A static Holstein distortion of the Kondo lattice model on the three-leg ladder at n = 1

Spin-½ electrons move on an infinite one-dimensional lattice with sites A, B, C, D, E and F in each cell. Each site i also has a localized spin ½, labelled i′. Each cell's bonds, with the far end's cell offset in brackets, are of three types:
  α (legs): A–D, C–F, D–A(1), F–C(1)
  β (legs): B–E, E–B(1)
  γ (rungs): A–B, B–C, D–E, E–F
Coordination numbers are 3 for A, C, D and F, and 4 for B and E.

  H = −Σ_bonds t T_ij + Σ_sites J_K S_i·S_i′,

with q_i = n_i − 1, T_ij = Σ_σ (c†_iσ c_jσ + h.c.) and S_i the spin at i. Here t = 1 and J_K = −4. There is n = 1 electron per site, and e is the ground-state energy per site. A static distortion adds u n_i to H on A and F, and subtracts it on C and D, at an elastic cost Ku² per site, with |u| ≤ 4. For which K does the minimum of Φ = e(u) + Ku² provably lie at u ≠ 0, and where?

Bounds on e, Φ and |u| are rounded outwards (lower ones down, upper ones up), and the limits on K down. Gaps come from the printed numbers.

Lower bounds come from Anderson's argument. In a symmetry-averaged state equivalent terms have equal means, so one cell of H − μ Σ q_i has the same mean as any cluster operator h with the same total coefficient for each type of term. That mean is at least the lowest level of h over all particle numbers, or the sum of these if several clusters share h. The equivalent sites are A ~ C ~ D ~ F and B ~ E. At u ≠ 0 only the symmetries that keep the distortion count, so some types split. The coefficients are optimized on the sites A0 B0 D0 (I) and B0 C0 E0 (II), and then on A0 B0 D0 E0 A1, there with T_ij and S_i·S_j allowed on further pairs, in 4 s a point. Sites are named by position, so B1 is site B of cell 1. Upper bounds are from matrix-product states of bond dimension up to 56. The gap between the two is given relative to the energy 0.917 that the undistorted trial state gains over uncorrelated sites, filled at random so as to minimize just the on-site terms. At u = 0 these have energy −1.000.

At u = 0, with sites numbered from 1 as listed, the coefficients on three sites round to
  h on I = −4 T_13 − 2.67 T_12 − 16 S_1·S_1′.
  h on II = −2 T_13 − 1.33 T_12 − 8 S_1·S_1′.
With 0, 1, 2, … electrons the lowest levels are about 0.00, −7.21, −10.967, −10.967, −10.967, −7.21, 0.00 on I; 0.00, −3.60, −5.478, −5.478, −5.478, −3.60, 0.00 on II. The proved minima give e ≥ [−10.9668 − 5.4783]/6 ≥ −2.741.

At u = 2, the coefficients on three sites, at μ = −0.37, round to
  h on I = −4 T_13 − 2 T_12 − 8 S_1·S_1′ − 5.47 S_3·S_3′ + 4.74 q_1 − 2.12 q_3 + 0.25 q_2.
  h on II = −2 T_13 − 2 T_12 − 7.46 S_1·S_1′ − 0.54 S_3·S_3′ − 2.53 S_2·S_2′ − 1.14 q_2 − 0.04 q_1 + 0.53 q_3.
The levels are about −2.87, −8.45, −11.837, −11.867, −11.828, −6.00, 2.87 on I; 0.65, −3.67, −6.52, −6.871, −6.872, −4.59, −0.65 on II. The proved minima give e ≥ [−11.8666 − 6.8722]/6 ≥ −3.124.

The table's other lower bounds, including all those on 5 sites, come from separate certificates that are not shown. Unless stated otherwise, what follows uses the better lower bound in each row.
u | lower bound, 3 sites | lower bound, 5 sites | upper bound | gap
0 | −2.741 | −2.204 | −1.917 | 31%
0.25 | −2.797 | −2.250 | – | –
0.5 | −2.813 | −2.262 | −1.936 | 36%
1 | −2.874 | −2.323 | −1.973 | 38%
1.5 | −2.977 | −2.450 | −2.105 | 38%
2 | −3.124 | −2.644 | −2.359 | 31%
2.5 | −3.310 | −2.886 | −2.611 | 30%
3 | −3.530 | −3.158 | −2.896 | 29%
4 | −4.037 | −3.745 | – | –

The lattice distorts if some trial state has Φ below the lower bound at u = 0:
  u = 0.5: −1.936 is too high
  u = 1: −1.973 is too high
  u = 1.5: −2.105 is too high
  u = 2: (−2.204 + 2.359)/2² proves it for K < 0.038
  u = 2.5: (−2.204 + 2.611)/2.5² proves it for K < 0.065
  u = 3: (−2.204 + 2.896)/3² proves it for K < 0.076
So u ≠ 0 for every K < 0.076. The bound from three sites would reach K < 0.017. If the trial energy at u = 0 were exact, the limit would be 0.111.

A symmetry reverses u, and e is concave in u since H is linear in it. So between grid points e lies above the chords of the lower bounds. At K = 0.062 the best trial state has Φ ≤ −2.896 + 0.062 × 3² ≤ −2.338.
range of u | slope of the chord | Φ is at least | verdict
0 to 0.25 | −0.184 | −2.247 | excluded
0.25 to 0.5 | −0.048 | −2.248 | excluded
0.5 to 1 | −0.122 | −2.262 | excluded
1 to 1.5 | −0.254 | −2.311 | excluded
1.5 to 2 | −0.388 | −2.396 | possible
2 to 2.5 | −0.484 | −2.499 | possible
2.5 to 3 | −0.544 | −2.600 | possible
3 to 4 | −0.587 | −2.753 | possible
Solving for the crossings, and rounding outwards, leaves 1.64 ≤ |u| ≤ 4.

At K = 0.042, u = 3 gives Φ ≤ −2.518, which leaves 2.13 ≤ |u| ≤ 4. At K = 0.1, u = 3 gives Φ ≤ −1.996, which leaves every u. At K = 0.4, u = 0 gives Φ ≤ −1.917, which leaves |u| ≤ 1.02.